Barta bounds for the 6hφ level of FH⁹⁺ at R = 1.5

An electron in ℝ³ has H = −½Δ − 9/r_A − 1/r_B in atomic units, with A and B fixed 1.5 apart. With ξ = (r_A+r_B)/1.5 and η = (r_B−r_A)/1.5, 6hφ is ρ³e^(3iφ)f(ξ)g(η), in cylindrical ρ and φ, where f has no node and g has 2 nodes. We enclose its energy E without any integral.

Bounds are rounded outwards (lower ones down, upper ones up). Gaps come from the printed bounds.

For E = −(8/9)p², 2r_Ar_B(H−E) acts on fg as the sum of
X = −(ξ²−1)∂² − 8ξ∂ + p²(ξ²−1) − 15ξ and Y = −(1−η²)∂² + 8η∂ + p²(1−η²) − 12η.
X's lowest eigenvalue α and Y's third β grow with p and cancel at 6hφ, so α + β ≥ 0 at some p proves E ≥ −(8/9)p². Barta's inequality, applied between the nodes, keeps them within the ranges of Xf/f and Yg/g for trial functions with the right numbers of nodes. These ratios have poles unless Xf and Yg vanish at the nodes.

From below, take p = 1.2512, t = (ξ−1)/(ξ+1) in [0,1), and f = (ξ+1)^(1.9943) e^(−1.2512ξ)h(t). Then Xf/f has the term (2.5024×5.9943 − 15)ξ ≥ 0.00013632, and the rest is −12.9677 − 9.9601t − [t(1−t)²h″ + (4 − 3.0162t − 5.9886t²)h′]/h. Put h = exp(∫v dt) with v = 0.9282. That makes the rest
−16.6805 − 8.0221t + 7.2817t² − 0.8616t³,
whose turning and end values are −16.6805 at t = 0, −19.0605 at 0.62 and −18.2824 at 1. Adding the ξ term's 0.00013632, α ≥ −19.061.
Put g = (η+0.1422)(η−0.4922)exp(∫v dη) with v = ℓ + (η+0.1422)(η−0.4922)(−0.006 + 0.0007η), where ℓ ≈ 1.0016 + 0.0413η has the least degree that makes Yg vanish at −0.1422 and 0.4922. Then Yg/g = 1.5655 − 12η − 1.5655η² − (1−η²)(1.0475 + 0.0744η − 0.0085η² + 0.0009η³ + 0.0001η⁴ − (9×10⁻⁶)η⁵ + (5×10⁻⁷)η⁶) + 8η(1.0020 + 0.0434η − 0.0062η² + 0.0007η³) − (−18.5534 − 4.0599η − 0.1667η² + 0.0245η³ − 0.0028η⁴), the last bracket coming from differentiating the factor (η+0.1422)(η−0.4922). That is
19.0714 + 0.0019η + 0.0041η² − 0.0009η³ − 0.0002η⁴ + 0.0009η⁵ + 0.0001η⁶ − (9×10⁻⁶)η⁷ + (5×10⁻⁷)η⁸,
whose turning and end values are 19.0735 at η = −1, 19.0712 at −0.22 and 19.0772 at 1. So β ≥ 19.071, α + β ≥ 0.01, and E ≥ −(8/9)(1.2512)² ≥ −1.3916. Here and below, coefficients are shown rounded, but each step and value uses the exact ones.

From above, take p = 1.2, and f = (ξ+1)^(2.25) e^(−1.2ξ)h(t). Then Xf/f has the term (2.4×6.25 − 15)ξ = 0, and the rest is −14.4 − 11.813t − [t(1−t)²h″ + (4 − 2.3t − 6.5t²)h′]/h. Put h = exp(∫v dt) with v = 1.3. That makes the rest
−19.6 − 10.513t + 11.83t² − 1.69t³,
whose turning and end values are −19.600 at t = 0, −22.110 at 0.50 and −19.973 at 1. So α ≤ −19.60.
Put g = (η+0.14)(η−0.49)exp(∫v dη) with v ≈ 1.011 − 0.038η, which makes Yg vanish at −0.14 and 0.49. Then Yg/g = 1.44 − 12η − 1.44η² − (1−η²)(0.983 − 0.077η + 0.001η²) + 8η(1.011 − 0.038η) − (−18.841 − 4.016η + 0.153η²)
= 19.297 + 0.180η − 0.918η² − 0.077η³ + 0.001η⁴,
whose turning and end values are 18.279 at η = −1, 19.306 at 0.10 and 18.483 at 1. So β ≤ 19.31, α + β ≤ −0.29, and E ≤ −(8/9)(1.2)² ≤ −1.28.

At p = 1.2512, α's floor −19.061 becomes −22.93 without the coefficient 0.9282. At p = 1.2512, β's floor 19.071 becomes 16.01 with the node −0.1422 at −0.1922, 9.91 with the node −0.1422 at −0.0922, 8.30 with the node 0.4922 at 0.4422, 14.63 with the node 0.4922 at 0.5422, 19.01 without the coefficient −0.006 and 19.066 without the coefficient 0.0007. Without (ξ+1)^(1.9943), Xf/f would fall like −4.9904ξ and give no bound.

Tuning p, the nodes and the polynomials in the two exponents, of the listed degrees in t and η, gives these bounds on E. It starts from a fit to the finite-difference results below. The slack is how far the floors lie under α and β at the true p.
degrees | lower | upper | gap/(−E) | slack under α, β | time
0, 2 | −1.55 | −1.00 | 40% | 4, 0.02 | 0.1 s
0, 3 | −1.55 | −1.00 | 40% | 4, 0.002 | 0.2 s
1, 4 | −1.392 | −1.313 | 5.7% | 0.05, 4×10⁻⁵ | 0.2 s
1, 5 | −1.392 | −1.313 | 5.7% | 0.05, <10⁻⁶ | 0.2 s
2, 6 | −1.3895 | −1.3877 | 0.13% | 0.01, <10⁻⁶ | 0.2 s
3, 8 | −1.38904 | −1.38874 | 0.022% | 0.0004, <10⁻⁶ | 0.2 s
4, 10 | −1.389028 | −1.389012 | 0.0012% | 0.0001, <10⁻⁶ | 0.5 s

Finite differences, uncertified, give E ≈ −1.38902 and α = −β ≈ −19.07, with g vanishing at η ≈ −0.142 and 0.492.